Bound states of a tree with twelve attractive vertices and three leads

The wires are AB, BD, EH, FI, IK, KL of length 1; AC, CE, EF, EG, IJ, KN, LM of length 2. Half-infinite leads start at C, I and M. A continuous ψ has the energy ∫ψ′² + Σαψ(vertex)², with α = −1 at A, B, C, E, F, G, H, J, K, L, M and N; α = 0 at D and I. Count the levels λ = −κ² below the continuum, and bound them.

Bounds on λ and κ are rounded outwards (lower ones down, upper ones up), and for the supersolution κ coth κℓ is rounded down and κ/sinh κℓ up. Percentages and factors come from the printed bounds, and are rounded up.

For given vertex values, named after the vertices, the least energy is approached with ψ linear on the wires and nearly constant on the leads:

A²/2 + B² + D² + 3E²/2 + F²/2 − G²/2 + 5I²/2 − J²/2 + 3K²/2 + L²/2 − M²/2 − N²/2 − 2AB − AC − 2BD − CE − EF − EG − 2EH − 2FI − IJ − 2IK − 2KL − KN − LM
= (D − B)² − (1/2)(G + E)² − (1/2)(J + I)² − (1/2)(M + L)² + (L − K)² − (1/2)(N + K)² + (K − I)² + 2(I − F/2)² + (1/2)(A − 2B − C)² − 2(B + C/2)² + 2(E − C/4 − F/4 − H/2)² − (1/8)(C + F + 2H)².

With six negative squares, there are exactly six negative levels. Only twelve squares appear, so there is also a bounded solution at exactly zero energy.

Cutting every wire at its midpoint lowers all levels, and forcing ψ = 0 at a vertex's neighbours raises the lowest. Either way, each attractive vertex is left at the centre of a star, whose κ solves one equation.

vertex | cut star | pinned star
A, F, L | κ[tanh(κ/2) + tanh(κ)] = 1, κ ≤ 0.888 | unbound: Σ1/ℓ = 3/2 ≥ 1
B | κ[2 tanh(κ/2)] = 1, κ ≤ 1.044 | unbound: Σ1/ℓ = 2 ≥ 1
C | κ[1 + 2 tanh(κ)] = 1, κ ≤ 0.514 | unbound: Σ1/ℓ = 1 ≥ 1
E | κ[tanh(κ/2) + 3 tanh(κ)] = 1, κ ≤ 0.559 | unbound: Σ1/ℓ = 5/2 ≥ 1
G, J, N | κ[tanh(κ)] = 1, κ ≤ 1.2 | κ[coth(2κ)] = 1, κ ≥ 0.957
H | κ[tanh(κ/2)] = 1, κ ≤ 1.544 | unbound: Σ1/ℓ = 1 ≥ 1
K | κ[2 tanh(κ/2) + tanh(κ)] = 1, κ ≤ 0.745 | unbound: Σ1/ℓ = 5/2 ≥ 1
M | κ[1 + tanh(κ)] = 1, κ ≤ 0.64 | κ[1 + coth(2κ)] = 1, κ ≥ 0.398

So −2.39 ≤ λ₁ ≤ −0.915.

For given vertex values, the least energy plus κ²∫ψ² is a quadratic form. Its matrix Q has the diagonal α + κ×(leads) + Σκ coth κℓ and the off-diagonals −κ/sinh κℓ. At κ = 1.03, (κ coth κℓ, κ/sinh κℓ) is (1.330, 0.843) for ℓ = 1; (1.064, 0.267) for ℓ = 2. Rounded down and applied to (3, 3, 1, 2, 5, 2, 21, 13, 1, 5, 2, 2, 1, 9), Q gives

A: 1.394×3 − 0.843×3 − 0.267×1 = 1.386
B: 1.660×3 − 0.843×(3 + 2) = 0.765
C: 2.158×1 − 0.267×(3 + 5) = 0.022
D: 1.330×2 − 0.843×3 = 0.131
E: 3.522×5 − 0.267×(1 + 2 + 21) − 0.843×13 = 0.243
F: 1.394×2 − 0.267×5 − 0.843×1 = 0.61
G: 0.064×21 − 0.267×5 = 0.009
H: 0.330×13 − 0.843×5 = 0.075
I: 4.754×1 − 0.843×(2 + 2) − 0.267×5 = 0.047
J: 0.064×5 − 0.267×1 = 0.053
K: 2.724×2 − 0.843×(1 + 2) − 0.267×9 = 0.516
L: 1.394×2 − 0.843×2 − 0.267×1 = 0.835
M: 1.094×1 − 0.267×2 = 0.56
N: 0.064×9 − 0.267×2 = 0.042

Such a positive vector with no negative row (a supersolution) makes Q positive semidefinite, so λ₁ ≥ −1.0609. In general Q has one negative pivot for each level below −κ². Take the pivots from A to N.

At κ = 1.025 they are 1.39, 1.14, 2.07, 0.697, 3.47, 1.37, 0.038, 0.0054, 3.50, 0.039, 2.40, 1.09, 1.02, 0.021, and at 1.024 the negative one is J's −0.52, so −1.0507 ≤ λ₁ ≤ −1.0485.
At κ = 1.005 they are 1.36, 1.10, 2.01, 0.651, 3.40, 1.34, 0.019, −0.151, 4.19, 0.024, 2.37, 1.05, 0.975, 0.00019, and at 1.004 the negative ones are H's −0.17 and N's −0.0010, so −1.0101 ≤ λ₂ ≤ −1.0080.
At κ = 0.979 they are 1.32, 1.05, 1.92, 0.588, 3.32, 1.30, −0.0056, 1.05, 4.05, −0.00082, 6.78, 1.21, 0.932, 0.0059, and at 0.978 the negative ones are G's −0.0066, J's −0.0018 and N's −0.0027, so −0.9585 ≤ λ₃ ≤ −0.9564.
At κ = 0.833 they are 1.12, 0.728, 1.43, 0.054, 2.73, 1.08, −0.146, 0.0027, 1.90, −0.161, 2.06, 0.729, 0.582, −0.191, and at 0.832 the negative ones are G's −0.15, I's −2.9, J's −0.069 and N's −0.16, so −0.6939 ≤ λ₄ ≤ −0.6922.
At κ = 0.818 they are 1.10, 0.694, 1.38, −0.034, 2.99, 1.06, −0.155, 0.0036, 2.24, −0.166, 2.06, 0.705, 0.545, −0.209, and at 0.817 the negative ones are D's −0.040, G's −0.16, I's −1.5, J's −0.044 and N's −0.16, so −0.6692 ≤ λ₅ ≤ −0.6674.
At κ = 0.612 they are 0.850, 0.203, −0.050, 78.5, 2.18, 0.778, −0.350, −0.223, 2.58, −0.332, 1.69, 0.327, −0.135, 0.0059, and at 0.611 the negative ones are C's −0.068, G's −0.35, H's −0.22, J's −0.33, M's −0.14 and N's −0.0069, so −0.3746 ≤ λ₆ ≤ −0.3733.

Against those upper bounds, κ² of the deepest cut stars overstates the binding energies by at most a factor of 2.3, 43%, 51%, a factor of 2.1, 64% and a factor of 2.2, and the supersolution, with κ set just above the numerical ground state's, overstates the first by at most 1.2%.